Ising model on the two-layer bcc(110) film, with J₁, J₁′, J₂, J₂′, J₃ and J₃′

The infinite two-layer bcc(110) film consists of the integer points (x, y, z) with z = 0 or 1 and x + y + z even, with metric R² = x² + 2y² + 2z². Each site has a spin σ = ±1, and H = Σ J σᵢσⱼ, counting each pair once, with couplings labelled by symmetry class.

class | R² | example | pairs per site
1 | 3 | (0,0,0) to (1,1,0), Δz = 0 | 2
1′ | 3 | (0,0,0) to (1,0,1), Δz = ±1 | 1
2 | 4 | (0,0,0) to (0,1,1), Δz = ±1 | 1
2′ | 4 | (0,0,0) to (2,0,0), Δz = 0 | 1
3 | 8 | (0,0,0) to (2,1,1), Δz = ±1 | 2
3′ | 8 | (0,0,0) to (0,2,0), Δz = 0 | 1

Bound the ground-state energy per site, E₀, for (J₁, J₁′, J₂, J₂′, J₃, J₃′) = (4, 3, −3, 4, 3, 2), (5, 1, −2, 5, −1, 4), (12, 2, 5, 11, −5, −6) and (3, −3, −1, 1, 1, −1).

With spatial averages C = ⟨σᵢσⱼ⟩, the energy per site is E = 2J₁C₁ + J₁′C₁′ + J₂C₂ + J₂′C₂′ + 2J₃C₃ + J₃′C₃′. An inequality that holds in every state of a small cluster can be averaged over all the cluster's symmetry images. That makes it a linear constraint on these moments in any configuration, periodic or not. Below, a, b, c, … are the values on a cluster's sites, in order, and brackets give the classes of their pairs. Each step adds a constraint that the last optimum violates, and minimizes E again. The steps were picked from a wider search, with the final certificate known.

For (4, 3, −3, 4, 3, 2), E = 8C₁ + 3C₁′ − 3C₂ + 4C₂′ + 6C₃ + 2C₃′. Term by term, E ≥ −26 at the moments (C₁, C₁′, C₂, C₂′, C₃, C₃′) = (−1, −1, 1, −1, −1, −1).
On the triangle a (0,0,0), b (2,0,0), c (1,1,0) [ac, bc in class 1; ab in 2′], ⟨(a+b+c)²⟩ = 3 + 4C₁ + 2C₂′ ≥ 1, as the sum is odd, so L₁ = 1 + 2C₁ + C₂′ ≥ 0. It was −2 at the last optimum; now linear programming gives E ≥ −18 at (−1, −1, 1, 1, −1, −1).
On the equilateral triangle a (0,0,0), b (0,2,0), c (2,1,1) [ac, bc in 3; ab in 3′], (a+b+c)² ≥ 1 gives L₂ = 1 + 2C₃ + C₃′ ≥ 0. It was −2; now E ≥ −14 at (−1, −1, 1, 1, −1, 1).
On (0,0,0), (1,1,0), (−1,0,1) [ab in 1; ac in 1′; bc in 3], (a+b+c)² ≥ 1 gives L₃ = 1 + C₁ + C₁′ + C₃ ≥ 0. It was −2; now E ≥ −12 at (0, −1, 1, −1, 0, −1).
On (0,0,0), (2,0,0), (0,1,1) [ac in 2; ab in 2′; bc in 3], (a+b−c)² ≥ 1 gives L₄ = 1 − C₂ + C₂′ − C₃ ≥ 0. It was −1; now E ≥ −11 at (0, 0, 1, −1, −1, 1).
The certificate is E + 11 = (5/2)L₁ + 2L₂ + 3L₃ + L₄ + 2(1 − C₂) + (1/2)(1 + C₂′), in which no term is negative. From above, a search of periodic cells suggests σ = −1 only where x ≡ 0, 1 mod 4 (8-site cell). Per cell 8 of 16, 4 of 8, 0 of 8, 8 of 8, 16 of 16 and 0 of 8 pairs are antiparallel, which matches the optimum, so E₀ = −11.
Relative to the ordering energy (a uniformly random configuration’s energy minus this one’s), 11, the gap went 136%, 64%, 27%, 9.1%, 0, and dropping one constraint reopens it to 45% (L₁), 36% (L₂), 27% (L₃) or 9.1% (L₄). For general couplings the multipliers are (2J₁ − J₁′)/2 on L₁, J₃′ on L₂, J₁′ on L₃, J₁′ − 2J₃ + 2J₃′ on L₄, 2J₃ − J₁′ − J₂ − 2J₃′ on (1 − C₂) and (2J₂′ + 4J₃ − 2J₁ − J₁′ − 4J₃′)/2 on (1 + C₂′). Varying J₂′ alone, the proof holds for J₂′ ≥ 7/2.

For (5, 1, −2, 5, −1, 4), E = 10C₁ + C₁′ − 2C₂ + 5C₂′ − 2C₃ + 4C₃′. With L₁ to L₄, E ≥ −14 at (−1, −1, 1, 1, 1, −1).
On (0,0,0), (1,1,0), (0,2,0) [ab, bc in 1; ac in 3′], (a+b+c)² ≥ 1 gives L₅ = 1 + 2C₁ + C₃′ ≥ 0. It was −2; now E ≥ −10 at (0, −1, 0, −1, 0, −1).
On (0,0,0), (2,0,0), (1,0,1) [ac, bc in 1′; ab in 2′], (a+b+c)² ≥ 1 gives L₆ = 1 + 2C₁′ + C₂′ ≥ 0. It was −2; now E ≥ −9 at (0, 0, 0, −1, 0, −1).
The certificate is E + 9 = (5/2)L₁ + 2L₄ + (5/2)L₅ + (1/2)L₆ + (3/2)(1 + C₃′). Take σ = −1 only where x − y ≡ 0, 1 mod 4 (4-site cell). Per cell 4 of 8, 2 of 4, 2 of 4, 4 of 4, 4 of 8 and 4 of 4 pairs are antiparallel, which matches the optimum, so E₀ = −9.
Relative to the ordering energy, 9, the gap went 56%, 11%, 0, and dropping one constraint reopens it to 22% (L₁), 44% (L₄), 56% (L₅) or 11% (L₆). The simpler choice of σ = +1 everywhere has moments (1, 1, 1, 1, 1, 1), so the certificate's nonzero terms are L₁ = 4, L₅ = 4, L₆ = 4 and 1 + C₃′ = 2, and it lies (5/2)·4 + (5/2)·4 + (1/2)·4 + (3/2)·2 = 25 above the lower bound.

For (12, 2, 5, 11, −5, −6), E = 24C₁ + 2C₁′ + 5C₂ + 11C₂′ − 10C₃ − 6C₃′. With L₁ to L₆, E ≥ −36 at (−1, −1, −1, 1, 1, 1).
On (0,0,0), (1,1,0), (1,0,1) [ab in 1; ac in 1′; bc in 2], (a+b+c)² ≥ 1 gives L₇ = 1 + C₁ + C₁′ + C₂ ≥ 0. It was −2; now E ≥ −32 at (−1, 1, −1, 1, 1, 1).
The certificate is E + 32 = 11L₁ + 2L₇ + 3(1 + C₂) + 10(1 − C₃) + 6(1 − C₃′). Take σ = −1 only where x + 2y ≡ 0, 1 mod 4 (8-site cell). Per cell 8 of 16, 4 of 8, 8 of 8, 8 of 8, 0 of 16 and 0 of 8 pairs are antiparallel, and the moments are (0, 0, −1, −1, 1, 1), so E₀ = −32.
Relative to the ordering energy, 32, the gap went 13%, 0, and dropping one constraint reopens it to 69% (L₁) or 13% (L₇). The simpler choice of σ = −1 only where x ≡ 0 mod 2 (4-site cell) has moments (−1, −1, 1, 1, 1, 1), so the certificate's nonzero term is 1 + C₂ = 2, and it lies 3·2 = 6 above the lower bound.

For (3, −3, −1, 1, 1, −1), E = 6C₁ − 3C₁′ − C₂ + C₂′ + 2C₃ − C₃′. With L₁ to L₇, E ≥ −12 at (−1, 1, 1, 1, −1, 1).
On the sites of L₇, (a+b−c)² ≥ 1 gives L₈ = 1 + C₁ − C₁′ − C₂ ≥ 0. It was −2; now E ≥ −10 at (−1, 1, −1, 1, −1, 1).
The certificate is E + 10 = L₁ + L₈ + 3(1 + C₁) + 2(1 − C₁′) + 2(1 + C₃) + (1 − C₃′). Take σ = −1 only where y ≡ 0 mod 2 (4-site cell). Per cell 8 of 8, 0 of 4, 4 of 4, 0 of 4, 8 of 8 and 0 of 4 pairs are antiparallel, which matches the optimum, so E₀ = −10.
Relative to the ordering energy, 10, the gap went 20%, 0, and dropping one constraint reopens it to 20% (L₁) or 20% (L₈). As C₂ = −1 − L₈ + (1 + C₁) + (1 − C₁′), and C₂ ≥ −1 always, any configuration within ε of E₀ has −1 ≤ C₂ ≤ −1 + (1/2)ε.

The searches whose results were kept took under 0.01 s, with candidate clusters and inequalities already listed.